Ising model on the pyrochlore lattice, with J₁, J₂, J₃′, J₄, J₅ and J₆

The infinite pyrochlore lattice has sites (0,0,0), (1,1,0), (1,0,1), (0,1,1), repeated with periods (2,2,0), (2,0,2) and (0,2,2), with metric R² = x² + y² + z². Each site has a spin σ = ±1, and H = Σ J σᵢσⱼ, counting each pair once, with couplings labelled by symmetry class.

class | R² | example | pairs per site
1 | 2 | (0,0,0) to (1,1,0) | 3
2 | 6 | (0,0,0) to (2,−1,1) | 6
3′ | 8 | (0,0,0) to (2,2,0), a site at its midpoint | 3
4 | 10 | (0,0,0) to (−3,1,0) | 6
5 | 14 | (0,0,0) to (3,2,1) | 12
6 | 16 | (0,0,0) to (4,0,0) | 3

Bound the ground-state energy per site, E₀, for (J₁, J₂, J₃′, J₄, J₅, J₆) = (−5, 2, 1, 3, 1, 2), (4, 2, 2, 1, 1, 2), (−3, −1, 1, −1, 1, −1) and (6, 2, 1, −2, 1, 1).

With spatial averages C = ⟨σᵢσⱼ⟩, the energy per site is E = 3J₁C₁ + 6J₂C₂ + 3J₃′C₃′ + 6J₄C₄ + 12J₅C₅ + 3J₆C₆. An inequality that holds in every state of a small cluster can be averaged over all the cluster's symmetry images. That makes it a linear constraint on these moments in any configuration, periodic or not. Below, a, b, c, … are the values on a cluster's sites, in order, and brackets give the classes of their pairs. Each step adds a constraint that the last optimum violates, and minimizes E again. The steps were picked from a wider search, with the final certificate known.

For (−5, 2, 1, 3, 1, 2), E = −15C₁ + 12C₂ + 3C₃′ + 18C₄ + 12C₅ + 6C₆. Term by term, E ≥ −66 at the moments (C₁, C₂, C₃′, C₄, C₅, C₆) = (1, −1, −1, −1, −1, −1).
On the triangle a (0,0,0), b (−1,3,0), c (−3,0,1) [ab, ac in class 4; bc in 5], ⟨(a+b+c)²⟩ = 3 + 4C₄ + 2C₅ ≥ 1, as the sum is odd, so L₁ = 1 + 2C₄ + C₅ ≥ 0. It was −2 at the last optimum; now linear programming gives E ≥ −48 at (1, −1, −1, 0, −1, −1).
On the triangle a (−1,−1,0), b (0,0,0), c (1,0,1) [ab, bc in 1; ac in 2], (a−b+c)² ≥ 1 gives L₂ = 1 − 2C₁ + C₂ ≥ 0. It was −2; now E ≥ −33 at (0, −1, −1, 0, −1, −1).
On (0,0,0), (4,0,0), (2,−1,1) [ac, bc in 2; ab in 6], (a+b+c)² ≥ 1 gives L₃ = 1 + 2C₂ + C₆ ≥ 0. It was −2; now E ≥ −57/2 at (1/2, 0, −1, 0, −1, −1).
On (0,0,0), (1,1,0), (2,2,0) [ab, bc in 1; ac in 3′], (a−b+c)² ≥ 1 gives L₄ = 1 − 2C₁ + C₃′ ≥ 0. It was −1; now E ≥ −51/2 at (1/2, 0, 0, 0, −1, −1).
On (0,0,0), (4,0,0), (2,3,1) [ac, bc in 5; ab in 6], (a+b+c)² ≥ 1 gives L₅ = 1 + 2C₅ + C₆ ≥ 0. It was −2; now E ≥ −45/2 at (1/2, 0, 0, −1/2, 0, −1).
The certificate is E + 45/2 = 9L₁ + (9/2)L₂ + (15/4)L₃ + 3L₄ + (3/2)L₅ + (3/4)(1 + C₆), in which no term is negative. From above, a search of periodic cells suggests σ = −1 only where x + y − z ≡ 0, 6 mod 8 (8-site cell). Per cell 6 of 24, 24 of 48, 12 of 24, 36 of 48, 48 of 96 and 24 of 24 pairs are antiparallel, which matches the optimum, so E₀ = −45/2.
Relative to the ordering energy (a uniformly random configuration’s energy minus this one’s), 45/2, the gap went 193%, 113%, 47%, 27%, 13%, 0, and dropping one constraint reopens it to 73% (L₁), 33% (L₂), 33% (L₃), 13% (L₄) or 13% (L₅). For general couplings the multipliers are 3J₄ on L₁, (−3J₁ − 6J₃′)/2 on L₂, (3J₁ + 12J₂ + 6J₃′)/4 on L₃, 3J₃′ on L₄, (12J₅ − 3J₄)/2 on L₅ and (6J₄ + 12J₆ − 3J₁ − 12J₂ − 6J₃′ − 24J₅)/4 on (1 + C₆). Varying J₄ alone, the proof holds for 5/2 ≤ J₄ ≤ 4.

For (4, 2, 2, 1, 1, 2), E = 12C₁ + 12C₂ + 6C₃′ + 6C₄ + 12C₅ + 6C₆. With L₁ to L₅, E ≥ −36 at (−1, −1, −1, 0, −1, 1).
On (0,0,0), (−3,1,0), (0,2,2) [ac in 3′; ab in 4; bc in 5], (a+b+c)² ≥ 1 gives L₆ = 1 + C₃′ + C₄ + C₅ ≥ 0. It was −1; now E ≥ −30 at (−1, −1, −1, 1, −1, 1).
On (3,1,−2), (0,0,0), (2,3,1) [all pairs in class 5], (a+b+c)² ≥ 1 gives L₇ = 1 + 3C₅ ≥ 0. It was −2; now E ≥ −26 at (−1, −1, −1, 1/3, −1/3, 1).
On the sites of L₄, (a+b+c)² ≥ 1 gives L₈ = 1 + 2C₁ + C₃′ ≥ 0. It was −2; now E ≥ −18 at (−1, −1, 1, −1/3, −1/3, 1).
On (0,0,0), (−3,1,0), (0,1,1) [ac in 1; ab, bc in 4], (a+b+c)² ≥ 1 gives L₉ = 1 + C₁ + 2C₄ ≥ 0. It was −2/3, but (−1/3, −1, −1/3, −1/3, −1/3, 1) still reaches −18.
On a (2,1,−1), b (0,0,0), c (1,1,0), d (2,2,0), e (0,1,1) [ac, ad, bc, be, cd, ce in 1; ab, de in 2; ae, bd in 3′], ⟨(a+b+c+d+e)²⟩ = 5 + 12C₁ + 4C₂ + 4C₃′ ≥ 1, so L₁₀ = 1 + 3C₁ + C₂ + C₃′ ≥ 0. It was −4/3; now E ≥ −46/3 at (−1/9, −1/3, −1/3, −1/3, −1/3, −1/3).
On a (3,1,−2), b (1,2,−1), c (0,0,0), d (4,0,0), e (2,−1,1), f (2,3,1), g (3,1,2) [ab, ad, bc, bf, ce, de, dg, eg, fg in 2; ac, ae, af, bd, be, bg, cf, cg, df in 5; ag, cd, ef in 6], ⟨(a+b+c+d+e+f+g)²⟩ = 7 + 18C₂ + 18C₅ + 6C₆ ≥ 1, so L₁₁ = 1 + 3C₂ + 3C₅ + C₆ ≥ 0. It was −4/3; now E ≥ −96/7 at (−1/7, 0, −4/7, −3/7, 0, −1).
On (0,0,0), (4,0,0), (1,1,0) [ac in 1; bc in 4; ab in 6], (a+b+c)² ≥ 1 gives L₁₂ = 1 + C₁ + C₄ + C₆ ≥ 0. It was −4/7; now E ≥ −12 at (−1/4, 1/10, −7/20, −7/20, −3/10, −2/5).
The certificate is E + 12 = 3L₆ + 3L₁₀ + 3L₁₁ + 3L₁₂. Take σ = −1 only at (0,0,0), (1,1,0), (−2,2,0), (−1,3,0), (1,0,1), (0,1,1), (3,2,1), (2,3,1), (0,−2,2), (−2,0,2), (3,1,2), (1,3,2), (0,−1,3), (−1,0,3), (2,1,3), (1,2,3), with periods (4,4,0), (4,0,4), (0,4,4) (32-site cell). Per cell 48 of 96, 96 of 192, 96 of 96, 96 of 192, 192 of 384 and 96 of 96 pairs are antiparallel, and the moments are (0, 0, −1, 0, 0, −1), so E₀ = −12.
Relative to the ordering energy, 12, the gap went 200%, 150%, 117%, 50%, 50%, 28%, 14%, 0, and dropping one constraint reopens it to 14% (L₆), 11% (L₁₀), 28% (L₁₁) or 14% (L₁₂). The simpler choice of σ = −1 only at (0,0,0), (2,2,0), (1,5,0), (0,1,1), (3,2,1), (1,4,1), (1,3,2), (0,3,3), with periods (2,0,2), (2,4,−2), (−2,4,2) (16-site cell) has moments (−1/3, 0, 1/3, 1/3, 0, −1), so the certificate's nonzero terms are L₆ = 5/3 and L₁₀ = 1/3, and it lies 3·(5/3) + 3·(1/3) = 6 above the lower bound.

For (−3, −1, 1, −1, 1, −1), E = −9C₁ − 6C₂ + 3C₃′ − 6C₄ + 12C₅ − 3C₆. With L₁ to L₁₂, E ≥ −25 at (1, 1, 1, 1, −1/3, 1).
On (0,0,0), (1,1,0), (3,2,1) [ab in 1; bc in 2; ac in 5], (a−b+c)² ≥ 1 gives L₁₃ = 1 − C₁ − C₂ + C₅ ≥ 0. It was −4/3; now E ≥ −20 at (0, 2/3, −1, 1, −1/3, 1).
On (3,−1,0), (0,0,0), (0,1,1) [bc in 1; ab in 4; ac in 5], (a−b+c)² ≥ 1 gives L₁₄ = 1 − C₁ − C₄ + C₅ ≥ 0. It was −1/3; now E ≥ −18 at (0, 1, −1, 1, 0, 1).
On (0,0,0), (4,0,0), (3,2,1) [bc in 2; ac in 5; ab in 6], (a−b+c)² ≥ 1 gives L₁₅ = 1 − C₂ + C₅ − C₆ ≥ 0. It was −1; now E ≥ −15 at (0, 1, −1, 1, 0, 0).
On (0,0,0), (2,2,0), (1,0,1) [ac in 1; bc in 2; ab in 3′], (a+b−c)² ≥ 1 gives L₁₆ = 1 − C₁ − C₂ + C₃′ ≥ 0. It was −1; now E ≥ −13 at (1/3, 1/3, −1/3, 1/3, −1/3, 1/3).
On a (2,1,−1), b (0,0,0), c (2,2,0), d (1,0,1), e (−1,2,1) [ac, bd in 1; ab, ad, be, cd in 2; bc, de in 3′; ce in 4; ae in 5], ⟨(a−b−c+d+e)²⟩ = 5 − 4C₁ − 4C₂ + 4C₃′ − 2C₄ + 2C₅ ≥ 1, so L₁₇ = 2 − 2C₁ − 2C₂ + 2C₃′ − C₄ + C₅ ≥ 0. It was −2/3; now E ≥ −61/5 at (7/15, 1/5, −1/15, 1/5, −1/3, 7/15).
On a (1,2,−1), b (−1,−1,0), c (3,−1,0), d (0,1,1), e (2,0,2) [ad, bd, ce, de in 2; ab, ac, ae, be, cd in 5; bc in 6], ⟨(a+b−c−d+e)²⟩ = 5 − 8C₂ + 6C₅ − 2C₆ ≥ 1, so L₁₈ = 2 − 4C₂ + 3C₅ − C₆ ≥ 0. It was −4/15; now E ≥ −109/9 at (11/27, 1/9, −5/27, 7/27, −1/3, 5/9).
On a (2,1,−1), b (0,0,0), c (2,2,0), d (−1,3,0), e (1,0,1), add these lines, whose means follow the arrows:
  −(ac + be) → −2C₁
  ae − (ab + ce) → −C₂
  bc → C₃′
  −(bd + cd) → −2C₄
  ad + de → 2C₅
Over 2⁵ states the least sum is −2, so L₁₉ = 2 − 2C₁ − C₂ + C₃′ − 2C₄ + 2C₅ ≥ 0. It was −8/27; now E ≥ −35/3 at (5/9, 1/9, 1/9, 1/9, −1/3, 5/9).
The certificate is E + 35/3 = (3/2)L₄ + (2/3)L₇ + 3L₁₄ + (5/2)L₁₅ + (1/2)L₁₈ + (3/2)L₁₉. Take σ = −1 only where z ≡ 0, 1, 5 mod 6 (12-site cell). Per cell 8 of 36, 32 of 72, 16 of 36, 32 of 72, 96 of 144 and 8 of 36 pairs are antiparallel, which matches the optimum, so E₀ = −35/3.
Relative to the ordering energy, 35/3, the gap went 114%, 71%, 54%, 29%, 11%, 4.6%, 3.8%, 0, and dropping one constraint reopens it to 2.9% (L₇), 7.1% (L₁₅) or 3.8% (L₁₉). Dropping just L₄, L₁₄ or L₁₈ costs nothing. As C₁ = 5/9 − (1/2)L₄ + (1/9)L₇ − L₁₄ + (1/6)L₁₅ − (1/6)L₁₈ + (1/2)L₁₉, any configuration within ε of E₀ has 5/9 − (1/3)ε ≤ C₁ ≤ 5/9 + (1/3)ε.

For (6, 2, 1, −2, 1, 1), E = 18C₁ + 12C₂ + 3C₃′ − 12C₄ + 12C₅ + 3C₆. With L₁ to L₁₉, E ≥ −76/3 at (−19/27, 1/9, 1, 1, −1/3, −1/3).
On (0,0,0), (1,1,0), (1,0,1) [all pairs in class 1], (a+b+c)² ≥ 1 gives L₂₀ = 1 + 3C₁ ≥ 0. It was −10/9; now E ≥ −22 at (−1/3, −1/3, 1/3, 1, −1/3, 1).
On a (2,1,−1), b (1,2,−1), c (0,0,0), d (1,1,0), e (2,2,0), f (1,0,1), g (0,1,1) [ab, ad, ae, bd, be, cd, cf, cg, de, df, dg, fg in 1; ac, af, bc, bg, ef, eg in 2; ag, bf, ce in 3′], ⟨(a+b+c+d+e+f+g)²⟩ = 7 + 24C₁ + 12C₂ + 6C₃′ ≥ 1, so L₂₁ = 1 + 4C₁ + 2C₂ + C₃′ ≥ 0. It was −2/3; now E ≥ −64/3 at (−1/3, 1/9, 1/9, 1, −1/3, −1/3).
On a (0,0,0), b (−3,1,0), c (−1,3,0), d (−3,0,1), e (0,1,1), add:
  ae + bd → 2C₁
  −ce → −C₂
  bc → C₃′
  −(ab + ac + ad + be + de) → −5C₄
  cd → C₅
Over 2⁵ states the least sum is −2, so L₂₂ = 2 + 2C₁ − C₂ + C₃′ − 5C₄ + C₅ ≥ 0. It was −4; now E ≥ −68/5 at (−1/3, −1/3, 1, 7/15, −1/3, 1).
On a (0,0,0), b (−3,1,0), c (−3,0,1), d (0,1,1), e (0,2,2), add:
  ad + bc − de → C₁
  −ae → −C₃′
  −(ab + ac + bd + cd) → −4C₄
  be + ce → 2C₅
Over 2⁵ states the least sum is −2, so L₂₃ = 2 + C₁ − C₃′ − 4C₄ + 2C₅ ≥ 0. It was −28/15; now E ≥ −12 at (−1/3, 0, 1/3, 1/3, 0, −1).
The certificate is E + 12 = (9/11)L₅ + 2L₁₁ + (39/11)L₂₁ + (12/11)L₂₂ + (18/11)L₂₃ + (2/11)(1 + C₆). Take σ = −1 only at (0,0,0), (2,2,0), (1,5,0), (0,1,1), (3,2,1), (1,4,1), (1,3,2), (0,3,3), with periods (2,0,2), (2,4,−2), (−2,4,2) (16-site cell). Per cell 32 of 48, 48 of 96, 16 of 48, 32 of 96, 96 of 192 and 48 of 48 pairs are antiparallel, which matches the optimum, so E₀ = −12.
Relative to the ordering energy, 12, the gap went 111%, 83%, 78%, 13%, 0, and dropping one constraint reopens it to 21% (L₁₁), 12% (L₂₁), 20% (L₂₂) or 13% (L₂₃). Dropping just L₅ costs nothing. The simpler choice of σ = −1 only where 3y + z ≡ 0, 1, 3 mod 6 (12-site cell) has moments (−1/9, −1/3, 1/9, 2/9, 0, 5/9), so the certificate's nonzero terms are L₅ = 14/9, L₁₁ = 5/9, L₂₂ = 10/9, L₂₃ = 8/9 and 1 + C₆ = 14/9, and it lies (9/11)·(14/9) + 2·(5/9) + (12/11)·(10/9) + (18/11)·(8/9) + (2/11)·(14/9) = 16/3 above the lower bound.

The searches whose results were kept took 3 s.